A donor near a hard surface in a strong magnetic field

A unit charge sits at the origin, and the electron is kept to −1 < z by a hard wall, with no image forces. In effective atomic units the nonrelativistic electron has H = ½(p + A)² − 500 − 1/r, with A = 500(−y, x, 0), so B = 1000, and the lowest Landau level is at 0. In the 3D continuum, enclose E, the lowest level with L_z = −1.

Bounds, including those on constants and percentages, are rounded outwards (lower ones down, upper ones up), as are the least and greatest depths. Gaps and percentages come from the printed numbers.

The Landau level n costs 1000n. Let Vₙ(z) be the attraction's element between levels 0 and n. A unit charge at the origin has V₀ = √500·[(1 − 2ζ²)g + 2ζ]/2, with ζ = √500·|z| and g = √π exp(ζ²) erfc ζ. That peaks at ½√(500π) ≤ 19.9, where (Vₙ/V₀)² = 1/8, 3/64 and 25/1024 for n = 1, 2, 3, and falls as 1/|z| − 0.002/|z|³. On n ≥ 1, a computed matrix norm gives 1/r ≤ 0.73n√B, so the attraction uses at most 0.73/√1000 ≤ 0.024 of those levels' cost. Completing the square on them puts E between the lowest levels of the 1D wells V₀ and
  W = V₀ + Y/0.976,  Y = Σ Vₙχₙ over all n ≥ 1.
Freezing z gives χₙ = Vₙ/(1000n), and Schur's test allows the smoothed χₙ = (1000n + ½p_z²)⁻¹Vₙ, taken on the whole line. The table's Y is summed from unrounded Vₙ.
z | axial attraction | V₀ | V₁ | V₂ | frozen Y | smoothed Y
0 | ∞ | 19.8 | 7.01 | 4.3 | 0.066 | 0.048
0.015 | 66.7 | 18.4 | 5.74 | 3.1 | 0.040 | 0.034
0.03 | 33.3 | 16.1 | 4.01 | 1.8 | 0.018 | 0.018
0.06 | 16.7 | 12.0 | 1.87 | 0.58 | 0.0037 | 0.0045
0.12 | 8.33 | 7.43 | 0.509 | 0.078 | 2.6e-4 | 3.4e-4
0.3 | 3.33 | 3.26 | 0.0477 | 0.0017 | 2.3e-6 | 2.4e-6
1.2 | 0.833 | 0.832 | 8.13e-4 | 2.1e-6 | 6.6e-10 | 6.6e-10

The nodes of u″ = −q²u, q² = 2(depth + ε), count the levels below ε. Take ε = −6.8 with the frozen W's greatest depth in each step, and ε = −4.3 with V₀'s least. Start from u(−1) = 0, and carry q and u′/u unrounded.
z | greatest | q | final u′/u | least | q | final u′/u
−1 to −0.33 | 2.99 | 2.76i | 2.90 | 0.997 | 2.57i | 2.74
−0.33 to −0.21 | 4.57 | 2.11i | 2.55 | 2.97 | 1.63i | 2.31
−0.21 to −0.14 | 6.56 | 0.693i | 2.20 | 4.55 | 0.707 | 1.96
−0.14 to −0.09 | 9.27 | 2.22 | 1.75 | 6.53 | 2.11 | 1.58
−0.09 to −0.06 | 12.1 | 3.26 | 1.36 | 9.23 | 3.14 | 1.22
−0.06 to −0.04 | 14.6 | 3.95 | 1.02 | 11.9 | 3.90 | 0.896
−0.04 to −0.01 | 19.2 | 4.98 | 0.265 | 14.5 | 4.52 | 0.272
−0.01 to 0.02 | 19.9 | 5.12 | −0.523 | 17.6 | 5.16 | −0.528
0.02 to 0.04 | 17.7 | 4.67 | −0.971 | 14.5 | 4.52 | −0.947
0.04 to 0.07 | 14.6 | 3.95 | −1.48 | 10.9 | 3.63 | −1.38
0.07 to 0.1 | 11 | 2.90 | −1.82 | 8.54 | 2.91 | −1.71
0.1 to 0.15 | 8.57 | 1.88 | −2.20 | 6.15 | 1.92 | −2.07
0.15 to 0.22 | 6.18 | 1.11i | −2.49 | 4.36 | 0.346 | −2.44
0.22 to 0.36 | 4.39 | 2.20i | −2.78 | 2.73 | 1.77i | −3.01
Beyond 0.36 the depths 2.75 and 0 add a node if u′/u < −2.85 and −2.93. With 0 and 1 nodes, −6.8 ≤ E ≤ −4.3.

With fine steps, and χ₁ to χ_N smoothed and used in the trial f(z)(|0⟩ + Σχₙ|n⟩):
N | lower | upper | gap/binding | seconds
0 | −5.6073 | −5.6006 | 0.12% | 0.3
1 | −5.6067 | −5.6049 | 0.032% | 0.3
3 | −5.60654 | −5.60576 | 0.014% | 0.3
10 | −5.60652 | −5.60591 | 0.011% | 0.3
40 | −5.60652 | −5.60592 | 0.011% | 0.3
Relative gaps use the electron's binding energy at the best upper bound, 5.60592. The adiabatic approximation, which keeps V₀ alone, has its level between −5.60098 and −5.60061. So the fine steps account for a gap of at most 0.0067%, and that approximation misses between 0.088% and 0.11% of the binding.

The adiabatic state has ⟨V₀⟩ ≈ 7.87, ⟨z⟩ ≈ 0.011 and √⟨z²⟩ ≈ 0.258 (uncertified), and rms distance from the axis √(4/1000) ≈ 0.0632.

Varying L_z:
L_z | lower | upper
0 | −7.6500 | −7.6475
−1 | −5.60652 | −5.60592
−2 | −4.75860 | −4.75822
−3 | −4.24982 | −4.24952
−4 | −3.89567 | −3.89541
−5 | −3.62836 | −3.62813